Bounds on BeH₆⁸⁺ (centred octahedron, R = 1.5 bohr) carried over from other molecules

Two electrons move in the continuum around fixed nuclei: Be and H(2) are the poles of a regular octahedron and H(3), H(4), H(5) and H(6) go round its equator, all at a distance R from H(1) at its centre, where R = 1.5. In atomic units Ĥ = h₁ + h₂ + 1/r₁₂, with h = −∇²/2 − 1/r_H(1) − 4/r_Be − 1/r_H(2) − 1/r_H(3) − 1/r_H(4) − 1/r_H(5) − 1/r_H(6). Energies omit the nuclear repulsion, 5·1/1.5 + 4/1.5 + 8·1/2.1213 + 4·4/2.1213 + 2·1/3 + 4/3 ≈ 19.314. The point group is C4v, with H(1) at (0, 0, −0.45), Be at (0, 0, 1.05), H(2) at (0, 0, −1.95) and H(3) at (1.50, 0, −0.45) and the others placed by symmetry. How well do certified results for other charges and sizes bound the energy E of its lowest singlet and triplet, with no new integral?

Bounds are rounded outwards (lower ones down, upper ones up), with L/κ and its weighted sum rounded down and the cost of missing charge up. Percentages come from the printed numbers.

Let another molecule have the certified lower bound L, and fit on some of these centres when enlarged κ times. Scaling gives κT − ΣZ/r + 1/r₁₂ ≥ L/κ with its charges Z, where T is the kinetic energy. Averaging over equivalent placings shares those charges out. From a library of solved molecules of comparable charge and size, a linear program picks some, with weights w that use no more repulsion than Ĥ has (Σw ≤ 1), and leave a share t = 1 − Σwκ ≥ 0 of T. If charges totalling z are missing once w is rounded down, they and tT are bounded like a hydrogenic atom, which costs z²/t for singlets and 5z²/(8t) for triplets. Then E is at least Σ wL/κ less that cost. Each row names a molecule, its charges and the centres that it is put on, and κ is the first two centres' distance here over that in the molecule (rounded up if irrational). The linear program is run with molecules of up to two, six and then seven centres, and a run is left out if it closes under a tenth of the remaining gap to the direct upper bound below.

singlets of diatomics | L | κ | Z at H(1) | Z at Be | Z at H(2) | Z at H(3) | L/κ | w
Li₂⁴⁺ (3, 3) on H(1), H(2) | −10.670 | 1.5/3 = 0.5 | 3 | 0 | 3 | 0 | −21.340 | 0.223
Be₂⁶⁺ (4, 4) on Be, H(3) | −18.805 | 2.12132/2.5 ≈ 0.84853 | 0 | 4 | 0 | 1 | −22.162 | 0.35
C₂¹⁰⁺ (6, 6) on H(1), H(2) | −44.857 | 1.5/1.25 = 1.2 | 6 | 0 | 6 | 0 | −37.381 | 0.055
N₂¹²⁺ (7, 7) on Be, H(3) | −57.682 | 2.12132/1.5 ≈ 1.41422 | 0 | 7 | 0 | 1.75 | −40.788 | 0.37
weighted sum |  | 0.9977469 | 0.999 | 3.99 | 0.999 | 0.9975 | −29.6631 | 0.998

With z = 0.001 + 0.01 + 0.001 + 4·0.0025 and t = 0.0022531, E ≥ −29.6631 − 0.2149 = −29.8780.

singlets of up to six centres | L | κ | Z at H(1) | Z at Be | Z at H(2) | Z at H(3) | L/κ | w
B₃¹³⁺ (5, 5, 5) on Be, H(1), H(3) | −43.979 | 1.5/1 = 1.5 | 5 | 5 | 0 | 1.25 | −29.320 | 0.086
LiH₅⁶⁺ (3, 1, 1, 1, 1, 1) on Be, H(2), H(3), H(4), H(5), H(6) | −10.433 | 3/4.242641 ≈ 0.70711 | 0 | 3 | 1 | 1 | −14.755 | 0.711
B₃¹³⁺ (5, 5, 5) on Be, H(1), H(2) | −42.865 | 1.5/1 = 1.5 | 5 | 5 | 5 | 0 | −28.577 | 0.057
NC¹¹⁺ (7, 6) on Be, H(1) | −56.939 | 1.5/1 = 1.5 | 6 | 7 | 0 | 0 | −37.960 | 0.01
ON¹³⁺ (8, 7) on Be, H(1) | −73.250 | 1.5/1 = 1.5 | 7 | 8 | 0 | 0 | −48.834 | 0.031
ON¹³⁺ (8, 7) on Be, H(3) | −73.250 | 2.12132/1 ≈ 2.12133 | 0 | 8 | 0 | 1.75 | −34.531 | 0.103
weighted sum |  | 0.9972522 | 0.992 | 3.99 | 0.996 | 0.99875 | −20.0914 | 0.998

With z = 0.008 + 0.01 + 0.004 + 4·0.00125 and t = 0.0027478, E ≥ −20.0914 − 0.2654 = −20.3568. From above, the library's best singlet trial function for this shape, that of LiH₆⁷⁺ (1, 3, 1, 1, 1, 1, 1) on H(1), Be, H(2), H(3), H(4), H(5), H(6), with κ = 1, has T ≤ 6.727, 1/r₁₂ ≤ 1.424 and Σ1/r ≥ 1.553 at H(1), 5.033 at Be, 0.723 at H(2) and 1.003 at H(3)/H(4)/H(5)/H(6), so E ≤ 6.727 + (1.424 − 1.553 − 4·5.033 − 0.723 − 4·1.003) ≤ −18.269.

triplets of diatomics | L | κ | Z at H(1) | Z at Be | Z at H(2) | Z at H(3) | L/κ | w
Li₂⁴⁺ (3, 3) on H(1), H(2) | −10.670 | 1.5/3 = 0.5 | 3 | 0 | 3 | 0 | −21.340 | 0.223
Be₂⁶⁺ (4, 4) on Be, H(3) | −18.805 | 2.12132/2.5 ≈ 0.84853 | 0 | 4 | 0 | 1 | −22.162 | 0.268
Be₂⁶⁺ (4, 4) on H(2), H(3) | −18.805 | 2.12132/2.5 ≈ 0.84853 | 0 | 0 | 4 | 1 | −22.162 | 0.082
C₂¹⁰⁺ (6, 6) on H(1), Be | −44.837 | 1.5/1.25 = 1.2 | 6 | 6 | 0 | 0 | −37.365 | 0.055
N₂¹²⁺ (7, 7) on Be, H(3) | −57.681 | 2.12132/1.5 ≈ 1.41422 | 0 | 7 | 0 | 1.75 | −40.787 | 0.37
weighted sum |  | 0.9977469 | 0.999 | 3.992 | 0.997 | 0.9975 | −29.6618 | 0.998

With z = 0.001 + 0.008 + 0.003 + 4·0.0025 and t = 0.0022531, E ≥ −29.6618 − 0.1343 = −29.7961.

triplets of up to six centres | L | κ | Z at H(1) | Z at Be | Z at H(2) | Z at H(3) | L/κ | w
B₃¹³⁺ (5, 5, 5) on Be, H(1), H(3) | −43.022 | 1.5/1 = 1.5 | 5 | 5 | 0 | 1.25 | −28.682 | 0.16
LiH₅⁶⁺ (3, 1, 1, 1, 1, 1) on Be, H(2), H(3), H(4), H(5), H(6) | −8.849 | 3/4.242641 ≈ 0.70711 | 0 | 3 | 1 | 1 | −12.515 | 0.8
B₃¹³⁺ (5, 5, 5) on Be, H(1), H(2) | −41.816 | 1.5/1 = 1.5 | 5 | 5 | 5 | 0 | −27.878 | 0.04
weighted sum |  | 0.865688 | 1 | 3.4 | 1 | 1 | −15.7163 | 1

With z = 0.6 and t = 0.134312, E ≥ −15.7163 − 1.6753 = −17.3916. From above, the library's best triplet trial function for this shape, that of LiH₆⁷⁺ (1, 3, 1, 1, 1, 1, 1) on H(1), Be, H(2), H(3), H(4), H(5), H(6), with κ = 1, has T ≤ 5.847, 1/r₁₂ ≤ 0.598 and Σ1/r ≥ 2.074 at H(1), 3.653 at Be, 1.015 at H(2) and 1.147 at H(3)/H(4)/H(5)/H(6), so E ≤ 5.847 + (0.598 − 2.074 − 4·3.653 − 1.015 − 4·1.147) ≤ −15.844.

Solving this system directly shows the losses. In brackets is each bound's distance from the direct upper bound, relative to the ionization energy (the ion's ground energy, from a separate trial function, less this level's upper bound: −10.899 + 19.468 = 8.569 for ¹A₁, −10.899 + 16.383 = 5.484 for ³A₁):

spin | direct enclosure | direct, without electron repulsion | carried lower bounds | carried upper bound
singlet | [−19.4688222, −19.4687792] | −21.820 (27%) | −29.8780 (121%), −20.3568 (10%) | −18.269 (14%)
triplet | [−16.383997, −16.383145] | −17.101 (13%) | −29.7961 (245%), −17.3916 (18%) | −15.844 (9.8%)

The carried bounds alone put the triplet at least 0.8774 above the singlet.